Free energy of the hard-core lattice gas on the sodalite net

The infinite sodalite net has sites A to F in each cell (x,y,z). The bonds are A–B, A–C, A–D(1,0,0), A–E(0,0,−1), B–C(0,1,0), B–D, B–F(0,0,−1), C–E, C–F(1,0,0), D–E(0,1,0), D–F, E–F and their translates, where a bare letter means cell 0. Each site holds n = 0 or 1 particles. The Boltzmann weight has a factor (1 − nᵢnⱼ) for each bond and (1/2)^nᵢ for each site. Z sums these weights on a box of N sites with free boundaries. Bound p = lim (ln Z)/N, which is −βf per site.

Bounds are rounded outwards (lower ones down, upper ones up). Gaps and percentages come from the printed numbers.

Label sublattices by x + y + z mod 2, and give the states 0, 1 independent probabilities (2/3, 1/3) on A₀, B₁, C₁, D₀, E₀ and F₁; (1, 0) on A₁, B₀, C₀, D₁, E₁ and F₀, which breaks no exclusion. By Gibbs–Bogoliubov, p is at least any state's entropy plus its mean log weight, here 0.3183 + (1/6) ln(1/2), so p ≥ 0.2027.

Order the sites by z, then y, then x, then letter, and write the weight as a product of one factor W per site, which depends on that site and on a few earlier ones, its shield. Summing over the last site turns its W into a number R(shield), and so on backwards, so each site multiplies Z by between min R and max R. Moving a positive factor from some sites in one W to their translates in another leaves p unchanged, and can make R more even. Each site is numbered 0, and its shield 1, 2, … is the first k of its list, but always includes those before the semicolon, with which it interacts.
A: E(0,0,−1); B(0,−1,0), F(0,0,−1), F(1,0,−1), A(−1,0,0), D(0,−1,0), D(1,−1,0), C(−1,0,0), E(0,1,−1), E(1,0,−1)
B: A, F(0,0,−1); A(−1,0,0), E(0,1,−1), C(−1,0,0), F(0,1,−1), D(0,−1,0), B(−1,0,0), F(1,1,−1), B(0,−1,0)
C: A, B(0,−1,0); D(0,−1,0), D(1,−1,0), C(−1,0,0), B(1,−1,0), F(1,0,−1), B, A(−1,0,0), E(1,0,−1)
D: B, A(−1,0,0); C(−1,0,0), C, D(0,−1,0), B(−1,0,0), E(0,1,−1), F(0,1,−1), E(−1,1,−1), E(−1,0,0)
E: C, D(0,−1,0); D, C(−1,0,0), F(0,−1,0), E(−1,0,0), E(0,−1,0), E(−1,−1,0), D(1,−1,0), F(−1,0,0)
F: E, D, C(−1,0,0); E(−1,0,0), F(−1,0,0), F(0,−1,0), F(−1,−1,0), B, C, E(0,−1,0)
States that break an exclusion within the shield cannot occur, and are left out.

With nothing moved, only the sites that interact with site 0 matter.
A: W = (1 − n₀n₁) · (1/2)^n₀, so R(0) = 1 + 1/2 = 3/2, R(1) = 1.
B: W = (1 − n₀n₁)(1 − n₀n₂) · (1/2)^n₀, so R(00) = 1 + 1/2 = 3/2, R(01) = R(10) = R(11) = 1.
C: W = (1 − n₀n₁)(1 − n₀n₂) · (1/2)^n₀, so R(00) = 1 + 1/2 = 3/2, R(01) = R(10) = R(11) = 1.
D: W = (1 − n₀n₁)(1 − n₀n₂) · (1/2)^n₀, so R(00) = 1 + 1/2 = 3/2, R(01) = R(10) = R(11) = 1.
E: W = (1 − n₀n₁)(1 − n₀n₂) · (1/2)^n₀, so R(00) = 1 + 1/2 = 3/2, R(01) = R(10) = R(11) = 1.
F: W = (1 − n₀n₁)(1 − n₀n₂)(1 − n₀n₃) · (1/2)^n₀, so R(000) = 1 + 1/2 = 3/2, and otherwise R = 1.
Hence 1 × 1 × 1 × 1 × 1 × 1 ≤ e^(6p) ≤ 3/2 × 3/2 × 3/2 × 3/2 × 3/2 × 3/2, and 0.000 ≤ p ≤ 0.406.

At k = 1, move factors from 1 of A to 0 of E; 2 of B to 0 of F; 1 of C to 0 of A; 2 of C to 0 of B; 2 of D to 0 of A; 1 of D to 0 of B; 1 of E to 0 of C; 2 of E to 0 of D and 3 of F to 0 of C.
A: W = (1 − n₀n₁) · (1/2)^n₀ · (4/3)^n₁ · (6/7)^n₀ · (4/5)^n₀, so R(0) = 1 + 12/35 = 47/35, R(1) = 4/3.
B: W = (1 − n₀n₁)(1 − n₀n₂) · (1/2)^n₀ · (4/3)^n₂ · (6/7)^n₀ · (4/5)^n₀, so R(00) = 1 + 12/35 = 47/35, R(01) = R(11) = 4/3, R(10) = 1.
C: W = (1 − n₀n₁)(1 − n₀n₂) · (1/2)^n₀ · (7/6)^(n₁ + n₂) · (5/6)^n₀ · (3/4)^n₀, so R(00) = 1 + 5/16 = 21/16, R(01) = R(10) = 7/6, R(11) = 49/36.
D: W = (1 − n₀n₁)(1 − n₀n₂) · (1/2)^n₀ · (5/4)^(n₁ + n₂) · (5/6)^n₀, so R(00) = 1 + 5/12 = 17/12, R(01) = R(10) = 5/4, R(11) = 25/16.
E: W = (1 − n₀n₁)(1 − n₀n₂) · (1/2)^n₀ · (3/4)^n₀ · (6/5)^(n₁ + n₂), so R(00) = 1 + 3/8 = 11/8, R(01) = R(10) = 6/5, R(11) = 36/25.
F: W = (1 − n₀n₁)(1 − n₀n₂)(1 − n₀n₃) · (1/2)^n₀ · (3/4)^(n₀ − n₃), so R(000) = 1 + 3/8 = 11/8, R(010) = R(100) = R(110) = 1, and otherwise R = 4/3.
Hence 4/3 × 1 × 7/6 × 5/4 × 6/5 × 1 ≤ e^(6p) ≤ 47/35 × 47/35 × 49/36 × 25/16 × 36/25 × 11/8, and 0.141 ≤ p ≤ 0.338.

At k = 3, move factors from 1 of A to 0 of E; 2 of B to 0 of F; 1 of C to 0 of A; 2 of C to 0 of B; 2 of D to 0 of A; 1 of D to 0 of B; 1 of E to 0 of C; 2 of E to 0 of D; 1,2 of D to 0,3 of B and 1,2 of E to 0,3 of C.
A: With the exclusion already obeyed on 1–3, W = (1 − n₀n₁) · (1/2)^n₀ · (9/7)^n₁ · (9/11)^n₀ · (3/4)^n₀, so R(100) = R(110) = 9/7, and otherwise R = 115/88.
B: W = (1 − n₀n₁)(1 − n₀n₂) · (1/2)^n₀ · (7/5)^n₂ · (9/11)^n₀ · (3/4)^(n₀ − n₀n₃), so R(000) = 1 + 27/88 = 115/88, R(001) = 1 + 9/22 = 31/22, R(100) = R(101) = 1, and otherwise R = 7/5.
C: With the exclusion already obeyed on 2–3, W = (1 − n₀n₁)(1 − n₀n₂) · (1/2)^n₀ · (11/9)^(n₁ + n₂) · (5/7)^(n₀ − n₀n₃), so R(000) = 1 + 5/14 = 19/14, R(001) = 1 + 1/2 = 3/2, R(010) = R(100) = R(101) = 11/9, R(110) = 121/81.
D: With the exclusion already obeyed on 2–3, W = (1 − n₀n₁)(1 − n₀n₂) · (1/2)^n₀ · (4/3)^(n₁ − n₁n₂ + n₂) · (5/7)^n₀, so R(000) = R(001) = 1 + 5/14 = 19/14, and otherwise R = 4/3.
E: W = (1 − n₀n₁)(1 − n₀n₂) · (1/2)^n₀ · (7/9)^n₀ · (7/5)^(n₁ − n₁n₂ + n₂), so R(000) = R(001) = 1 + 7/18 = 25/18, and otherwise R = 7/5.
F: W = (1 − n₀n₁)(1 − n₀n₂)(1 − n₀n₃) · (1/2)^n₀ · (5/7)^n₀, so R(000) = 1 + 5/14 = 19/14, and otherwise R = 1.
Hence 9/7 × 1 × 11/9 × 4/3 × 25/18 × 1 ≤ e^(6p) ≤ 115/88 × 31/22 × 3/2 × 19/14 × 7/5 × 19/14, and 0.178 ≤ p ≤ 0.328.

Next, arbitrary moved factors are optimized for each side separately, the lower one by a local search. The upper bound is then the Markov entropy decomposition, which replaces the entropy per site by that of a site given its shield. Gaps are relative to Δ ≈ 0.269, the midpoint of the best bounds.
k | shield states | p ≥ | p ≤ | gap/Δ | time
1 | 26 | 0.258 | 0.312 | 20% | 0.09 s
2 | 28 | 0.258 | 0.304 | 17% | 0.07 s
3 | 42 | 0.260 | 0.278 | 6.7% | 0.07 s
4 | 80 | 0.261 | 0.272 | 4.1% | 0.09 s
6 | 224 | 0.2676 | 0.2714 | 1.4% | 0.1 s
8 | 696 | 0.2679 | 0.2700 | 0.78% | 0.3 s
10 | 1,981 | 0.26836 | 0.26922 | 0.32% | 2 s

The Bethe approximation, 0.26794, lies 0.16% of Δ below the best lower bound. At k = 6, the upper bound is 0.406 with nothing moved, 0.3120 with one-site factors, 0.2724 with pairs and 0.2714 with triples, as with all factors.

The local distribution that attains the k = 10 upper bound has, uncertified, ⟨nᵢ⟩ = 0.171, against 0.167 in the product state. With the weight (1/2)^(nᵢ) changed to w^(nᵢ), w = 5/11 gives p ≤ 0.25323 and w = 11/20 gives p ≤ 0.28589. As p is convex in ln w, with slope ⟨nᵢ⟩, chords to p ≥ 0.26836 prove 0.158 ≤ ⟨nᵢ⟩ ≤ 0.184, averaged over sites. For the entropy s = p − ⟨nᵢ⟩ ln(1/2) that means 0.377 ≤ s ≤ 0.397, out of ln 2 = 0.693.